Replacing the long-range repulsion in maleimide by a short-range lower bound

The molecule is C₄H₃NO₂, with the SMILES O=C1C=CC(=O)N1. Its seven heavy atoms, numbered in that order, have one π orbital each, and the seven bonds are 1–2–3–4–5–6, 2–7 and 5–7. The Hamiltonian is H = −t Σ hᵢⱼ + Σ εᵢnᵢ + U Σ nᵢ↑nᵢ↓ + Σ Vᵢⱼ(nᵢ − zᵢ)(nⱼ − zⱼ), where hᵢⱼ = Σσ (c†ᵢσ cⱼσ + h.c.) hops along a bond. Here t = 2.4 eV and U = 8 eV. The site energy εᵢ is −4 eV on oxygens 1 and 6, −8 eV on nitrogen 7, and 0 elsewhere. The core charge zᵢ is 2 on atom 7, and 1 elsewhere. The geometry is idealized as flat, with bonds of 1.4 Å, regular rings and radial bonds from the rings. The last sum has each pair of atoms once. At r Å apart, Vᵢⱼ is the screened form U/(2√(1 + 0.6117r²)) rounded to 0.01 eV, which at the shortest distances gives 2.70 eV at 1.40 Å, 1.97 eV at 2.265 Å and 1.82 eV at 2.495 Å.

E₀ is the lowest energy of this finite Pariser–Parr–Pople model with eight π electrons. How much of the repulsion can a short-range model keep, while staying below it as an operator?

Bounds are rounded outwards (lower ones down, upper ones up), and the uniform repulsion W is rounded down. Errors come from the printed numbers.

Up to one-body terms the repulsion is ½Σᵢⱼ Vᵢⱼnᵢnⱼ, with Vᵢᵢ = U. Its rows for inequivalent atoms are:
atom 1: 8.00, 2.70, 1.82, 1.33, 1.33, 1.00, 1.82
atom 2: 2.70, 8.00, 2.70, 1.97, 1.97, 1.33, 2.70
atom 3: 1.82, 2.70, 8.00, 2.70, 1.97, 1.33, 1.97
atom 7: 1.82, 2.70, 1.97, 1.97, 2.70, 1.82, 8.00

Put xᵢ = nᵢ − ρᵢ, with ρ = (1.39, 0.8, 0.97, 0.97, 0.8, 1.39, 1.68) rounded from the symmetry-averaged density of H's numerical ground state and adjusted so that Σxᵢ = 0; all eigenvalues below are on such neutral vectors. If V − W is positive semidefinite on them, dropping ½x·(V − W)x can only lower the energy. This is Onsager's argument, and it leaves the repulsion W and a one-body potential. The simpler model's ground state, tried in the full H, also gives an upper bound. A uniform on-site W can be as large as V's least eigenvalue, 4.759 eV, whose charge pattern is (0.15, −0.56, 0.16, 0.16, −0.56, 0.15, 0.52). With W = 4.75 eV, the dropped term's mean in H's numerical ground state is spread over V's eigenvectors as follows.

eigenvalue v | ⟨x²⟩ along it | ½(v − 4.75)⟨x²⟩
4.759 | 0.5037 | 0.002
4.762 | 0.5733 | 0.003
5.365 | 0.4999 | 0.154
6.017 | 0.3179 | 0.201
6.793 | 0.1684 | 0.172
8.203 | 0.1578 | 0.272

A small semidefinite program then chooses, for each of two ranges, a W that is positive semidefinite on neutral vectors and makes that mean nearly least, and V − W ⪰ 0 is checked exactly after rounding. The table has one entry of each symmetry class where some W isn't 0.

atom or pair | V | W on-site | W up to one bond
1 | 8.00 | 6.05 | 6.02
2 | 8.00 | 4.03 | 5.39
3 | 8.00 | 5.02 | 5.81
7 | 8.00 | 5.54 | 5.82
1–2 | 2.70 | 0 | 0.59
2–3 | 2.70 | 0 | 0.34
2–7 | 2.70 | 0 | 0.59
3–4 | 2.70 | 0 | 0.77

Each interacting model's energy is certified by Cholesky factorization in every spin sector, in about 0.1 s. The best determinant found, which breaks spin symmetry with |n↑ − n↓| up to 0.40, gives −28.675 eV, which is 1.142 eV above the last row's upper bound. Errors are measured from that bound, as shares of this correlation energy.

W | largest eigenvalue of V − W | dropped term's mean in H's state | Σ⟨nᵢ↑nᵢ↓⟩ in the simpler model | E₀ ≥ | E₀ ≤ | lower bound's error
none (Hartree) | 8.20 | 6.080 | 2.37 | −37.221 | −27.950 | 648%
uniform on-site | 3.45 | 0.804 | 2.08 | −30.667 | −29.768 | 74%
on-site | 3.21 | 0.510 | 2.07 | −30.360 | −29.782 | 48%
up to one bond | 1.85 | 0.279 | 2.06 | −30.106 | −29.808 | 25%
all of V | 0.00 | 0.000 | 2.05 | −29.818 | −29.817 | –

Cutting V off in the fluctuations x, while keeping the one-body potential, isn't safe. Taking U alone or U and the bonds' Vᵢⱼ as W leaves least eigenvalues of −3.24 and −3.52 eV in V − W, and gives energies of about −27.234 and −29.654 eV, both above E₀.